Ground-state energy of soft matter on a line with the Hertzian repulsion max(0, 1 − r/1.2)^(5/2)

Identical classical particles lie on a line at mean density 1, with the pair energy v(r) = max(0, 1 − r/1.2)^(5/2). They may coincide. Bound e₀, the infimum of the energy per particle e over all periodic configurations, with any cell and any number of particles in it.

Bounds are rounded outwards (lower ones down, upper ones up) after allowing for numerical error, which can move even a round value. Unless stated otherwise, gaps come from the printed bounds, and shares of the gap are rounded so that they add up.

Poisson summation gives, for any smooth and rapidly falling radial h,
e = [ĥ(0) − h(0)]/2 + ½ Σ n (v − h)(r) + ½ Σ m ĥ(k),
where n is the mean number of partners at distance r, m ≥ 0 is the Bragg intensity at |k| > 0 (1 for each reciprocal vector of a lattice), and transforms use exp(−2πik·x). The first term is Cohn and Kumar's bound if h ≤ v and ĥ ≥ 0. Numerically v̂(0) = 0.6857, and v̂ stays above −10⁻⁵ up to k = 4.

The best trial crystal from a wider scan, and four of its rivals, with each pair on a site costing v(0) = 1. Both v and e use the unrounded r, and e covers all shells, with the tail bounded.
crystal | per site | first three r (n) on other sites | v(r) | e, at most
evenly spaced | 1 | 1 (2), 2 (2), 3 (2) | 0.0113, 0, 0 | 0.0113402302907
evenly spaced | 2 | 2 (4), 4 (4), 6 (4) | 0, 0, 0 | 0.501
evenly spaced | 3 | 3 (6), 6 (6), 9 (6) | 0, 0, 0 | 1.001
evenly spaced | 4 | 4 (8), 8 (8), 12 (8) | 0, 0, 0 | 1.51
evenly spaced | 5 | 5 (10), 10 (10), 15 (10) | 0, 0, 0 | 2.01
Here v is convex, so Jensen's inequality for the j-th neighbours, whose mean distance is j, already proves even spacing optimal. What follows shows how well the Fourier method recovers that.

A certificate of degree 3. With x = πr² and y = πk², the transform takes x, x², x³ times e⁻ˣ to 0.5 − y, 0.75 − 3y + y², 1.875 − 11.25y + 7.5y² − y³ times e⁻ʸ. So
h = (0.2597 + 0.04446x + 0.05412x² − 0.02165x³) e⁻ˣ has
ĥ = (0.28192625 + 0.0367425y − 0.108255y² + 0.02165y³) e⁻ʸ.
Interval arithmetic proves h ≤ v and ĥ ≥ 0. It's nearly tight at r = 1 (v = 0.01134, h = 0.01133) and k = 1 (ĥ = 9.0×10⁻⁶). With ĥ(0) = 0.28193 it gives e₀ ≥ 0.01111.

Higher degrees, verified in the same way, with the best of five widths. Gaps are relative to the upper bound. The shells (uncertified) are the first with a weight over 0.001 in the relaxed optimum, the cheapest n, m ≥ 0 that obey Poisson's formula to that degree. No configuration need have them.
degree | x/πr² | r (n) | k (m) | lower bound | gap | seconds (for that width)
3 | 1 | 1.002 (2.02) | 1.002 (2.02) | 0.011128 | 1.9% | 0.03
7 | 1 | 1 (2), 2 (2) | 1 (2), 2 (2) | 0.0113402054 | 0.00022% | 0.05
15 | 0.8 | 1 (2), 2 (2), 3 (2) | 1 (2), 2 (2) | 0.0113402302806 | 8.9×10⁻⁸% | 0.1
So 0.0113402302806 ≤ e₀ ≤ 0.0113402302907.

The gap, from unrounded values, shell by shell in the best trial state:
shell | n or m | share of gap
r = 1 | 2 | 11.0%
r = 2 | 2 | 24.4%
r = 3 | 2 | 19.3%
k = 1 | 2 | 18.1%
k = 2 | 2 | 25.3%
k = 3 | 2 | 1.8%
Farther shells supply 0.1%.

The last h also proves e₀ ≥ 0.1417533157773ρ − 0.1304130854967 at every density ρ.